Local energies of the spin-(½, 3/2) XYZ comb with rhombic anisotropy

Each cell n ∈ ℤ has spins aₙ and bₙ of lengths ½ and 3/2 (ħ = 1), and

H = Σₙ [aˣₙaˣₙ₊₁ + 0.75 (aʸₙaʸₙ₊₁ + aʸₙbʸₙ) + 0.8 (aᶻₙaᶻₙ₊₁ + aᶻₙbᶻₙ) + aˣₙbˣₙ − [(bˣₙ)² − (bʸₙ)²]].

Bound the ground-state energy per cell, e, by Barta's inequality with Jastrow functions.

Bounds are rounded outwards (lower ones down, upper ones and ⟨H⟩ up), but a fraction's decimal after ≈ is rounded to the nearest. Gaps come from the printed bounds.

Turning a₁, b₂, a₃, b₄, … by π about z leaves no positive off-diagonal element. The ground state is then nonnegative, so for any ψ > 0, e is an average of the local energy Hψ/ψ per cell over configurations, and at least its minimum. For spins of length s and z component m, put ψ = φ Π √binomial(2s, s + m). A step from m to m ± 1 then contributes s ∓ m in place of a square root. A pattern lists the sites in the order a₁, b₁, a₂, … and repeats. Single and double arrows are m = ±½ and ±3/2.

For φ = 1 the local energy is −2.45 on ↑⇑, −1.225 on ↑↑, −2 on ↑↓, −4.775 on ↑⇓, −4.3875 on ↑⇑↓⇑ and −5.55 on ↑⇓↓⇑, and a search of all patterns finds nothing lower than −5.55.

For φ = Πₙ u^((bᶻₙ)²), lowering aᶻₙ and lowering aᶻₙ₊₁ multiplies φ by 1; lowering aᶻₙ and raising aᶻₙ₊₁, by 1; lowering aᶻₙ and lowering bᶻₙ, by u^(−2bᶻₙ + 1); lowering aᶻₙ and raising bᶻₙ, by u^(2bᶻₙ + 1); lowering bᶻₙ twice, by u^(−4bᶻₙ + 4) (with the values before the move).

pattern | local energy | at u = 4/3
↑⇑ | 0.7375 − 3.1875u⁻² | −1.0555
↑↑ | 0.2125 − 1.4375u² | −2.3431
↑↓ | −0.9375 − 1.0625u² | −2.8264
↑⇓ | −0.4625 − 4.3125u⁻² | −2.8883
↑↓↓⇑ | −1.475 − 2.15625u⁻² − 0.53125u² | −3.6323
↑↓↓↑ | −1.7125 − 1.0625u² | −3.6014
↑⇓↓⇑ | −1.2375 − 4.3125u⁻² | −3.6633

Each piece of the local energy depends on at most three consecutive spins, so a configuration is a path through overlapping words, and the lowest is a cycle. The table shows a few, including the lowest from a search of them all, the pattern ↑⇓↓⇑, so e ≥ −4689/1280 ≈ −3.6633.

For φ = Πₙ u^(2 aᶻₙbᶻₙ) v^((bᶻₙ)²) w^(2 bᶻₙaᶻₙ₊₁), lowering aᶻₙ and lowering aᶻₙ₊₁ multiplies φ by u^(−2bᶻₙ − 2bᶻₙ₊₁) w^(−2bᶻₙ₋₁ − 2bᶻₙ); lowering aᶻₙ and raising aᶻₙ₊₁, by u^(−2bᶻₙ + 2bᶻₙ₊₁) w^(−2bᶻₙ₋₁ + 2bᶻₙ); lowering aᶻₙ and lowering bᶻₙ, by u^(−2bᶻₙ + 1) v^(−2bᶻₙ + 1) w^(−2bᶻₙ₋₁ − 2aᶻₙ₊₁); lowering aᶻₙ and raising bᶻₙ, by u^(−2bᶻₙ − 1) v^(2bᶻₙ + 1) w^(−2bᶻₙ₋₁ + 2aᶻₙ₊₁); lowering bᶻₙ twice, by u^(−4aᶻₙ) v^(−4bᶻₙ + 4) w^(−4aᶻₙ₊₁).

pattern | local energy | at u = 13/14, v = 17/14, w = 25/24
↑⇑ | 0.8 − 0.0625u⁻⁶w⁻⁶ − 0.1875u⁻²v⁻²w⁻⁴ − 3u⁻²v⁻²w⁻² | −1.5762
↑↑ | 0.4 − 0.0625u⁻²w⁻² − u⁻²v²w⁻² − 0.4375u⁻²v² − 0.125w⁻² | −2.1061
↑↓ | −0.875w² − 0.0625(u²w² + u²v²) − u²v²w² | −2.4669
↑⇓ | −0.4 − 3u²v⁻²w² − 1.3125u²v⁻²w⁴ − 0.0625u⁶w⁶ | −3.2584
↑⇑↓↓ | 0.2 − 0.4375u⁻⁴w⁴ − 1.59375u⁻²v⁻²w² − 0.71875u⁻²v²w² − 0.0625w⁴ | −3.2603
↑↑↓↓ | −0.4375(u⁻²w² + u⁻²v²) − u⁻²v²w² − 0.125w² | −3.2899
↑⇓↓⇑ | −0.8 − 1.3125u²v⁻²w⁻⁴ − 3u²v⁻²w⁻² − 0.4375u⁶w⁻⁶ | −3.2882
↑⇓↑⇓↓⇑↓⇑ | −0.6 − 2.15625(u²v⁻²w⁻² + u²v⁻²w²) − 0.25u⁶ | −3.29051

With words of five spins, the search finds no cycle below the pattern ↑⇓↑⇓↓⇑↓⇑, so e ≥ −3.2906.

For φ = Πₙ u^(2 aᶻₙbᶻₙ) v^(2 aᶻₙaᶻₙ₊₁) w^((bᶻₙ)²), lowering aᶻₙ and lowering aᶻₙ₊₁ multiplies φ by u^(−2bᶻₙ − 2bᶻₙ₊₁) v^(−2aᶻₙ₋₁ − 2aᶻₙ₊₂); lowering aᶻₙ and raising aᶻₙ₊₁, by u^(−2bᶻₙ + 2bᶻₙ₊₁) v^(−2aᶻₙ₋₁ + 2aᶻₙ₊₂); lowering aᶻₙ and lowering bᶻₙ, by u^(−2bᶻₙ + 1) v^(−2aᶻₙ₋₁ − 2aᶻₙ₊₁) w^(−2bᶻₙ + 1); lowering aᶻₙ and raising bᶻₙ, by u^(−2bᶻₙ − 1) v^(−2aᶻₙ₋₁ − 2aᶻₙ₊₁) w^(2bᶻₙ + 1); lowering bᶻₙ twice, by u^(−4aᶻₙ) w^(−4bᶻₙ + 4).

pattern | local energy | at u = 8/9, v = 6/7, w = 11/9
↑⇑ | 0.8 − 0.0625u⁻⁶v⁻² − 0.1875u⁻²v⁻²w⁻² − 3u⁻²w⁻² | −2.1304
↑↑ | 0.4 − 0.0625u⁻²v⁻² − 0.4375u⁻²v⁻²w² − u⁻²w² − 0.125v⁻² | −2.8943
↑↓ | −0.875v⁻² − 0.0625(u²v⁻² + u²v⁻²w²) − u²w² | −2.5389
↑⇓ | −0.4 − 1.3125u²v⁻²w⁻² − 3u²w⁻² − 0.0625u⁶v⁻² | −2.9736
↑⇓↓⇑ | −0.8 − 3u²w⁻² − 1.3125u²v²w⁻² − 0.4375u⁶v² | −3.0554
↑⇓↑⇓↓↓ | −0.4 − (1/3)u⁻²w² − (7/48)u⁻²v²w² − (1/24)v² − 2.875u²w⁻² − (7/24)u² − (1/48)u⁶v² | −3.0221
↑↑↑↑↓↓↓↓ | 0.075 − 0.21875u⁻²v⁻² − 1.4375u⁻²w² − 0.03125u⁻²v² | −3.0487
↑⇓↑⇓↓⇑↓⇑ | −0.6 − 4.3125u²w⁻² − 0.21875u⁶v⁻² − 0.03125u⁶v² | −3.0392

With words of seven spins, the search finds no cycle below the pattern ↑⇓↓⇑, so e ≥ −3.0554.

A matrix-product state of bond dimension 32 gives e ≤ −2.863. Each row below optimizes one factor for every product of z components of its type and of even degree. Distances count places in the order above. The factors printed above were simplified, so a row of the same type can do better. A gap is the distance to −2.863 as a fraction of |e| ≈ 2.863.

products | factors | e ≥ | gap | some lowest patterns | ⟨H⟩ in ψ | time
one site | 1 | −3.629 | 27% | ↑↓↓↑, ↑⇓↓⇑ | −2.653 | 0.01 s
pairs, distance ≤ 1 | 3 | −3.290 | 15% | ↑⇑↓↓, ↑↑↓↓, ↑⇓↓⇑ | −2.746 | 0.02 s
pairs, distance ≤ 2 | 5 | −3.039 | 6.1% | ↑⇓↓⇑, ↑⇓↑⇓↓↓, ↑↑↑↑↓↓↓↓ | −2.803 | 0.05 s
pairs, distance ≤ 3 | 7 | −3.038 | 6.1% | ↑↑↓↓, ↑⇓↓⇑, ↑⇑↓↓↓↓ | −2.803 | 0.2 s
degree ≤ 4, distance ≤ 2 | 13 | −2.925 | 2.2% | ↑⇓↓⇑, ↑⇑↓⇓↓↑, ↑↑↑↓↓↑ | −2.842 | 0.3 s
degree ≤ 4, distance ≤ 3 | 25 | −2.917 | 1.9% | ↑⇓↓⇑, ↑⇓↓↓, ↑⇑↓⇓↑↓ | −2.844 | 3 s

So local energies and that state give −2.917 ≤ e ≤ −2.863. The lower bound comes from the optimized factors of the row “degree ≤ 4, distance ≤ 3”, by a separate certificate that is not printed. For comparison, locally translation-invariant density matrices on five spins give e ≥ −2.882 (0.1 s), a gap of 0.019, which is 2.8 times narrower than the 0.054 of local energies. Altogether, with those density matrices, −2.882 ≤ e ≤ −2.863.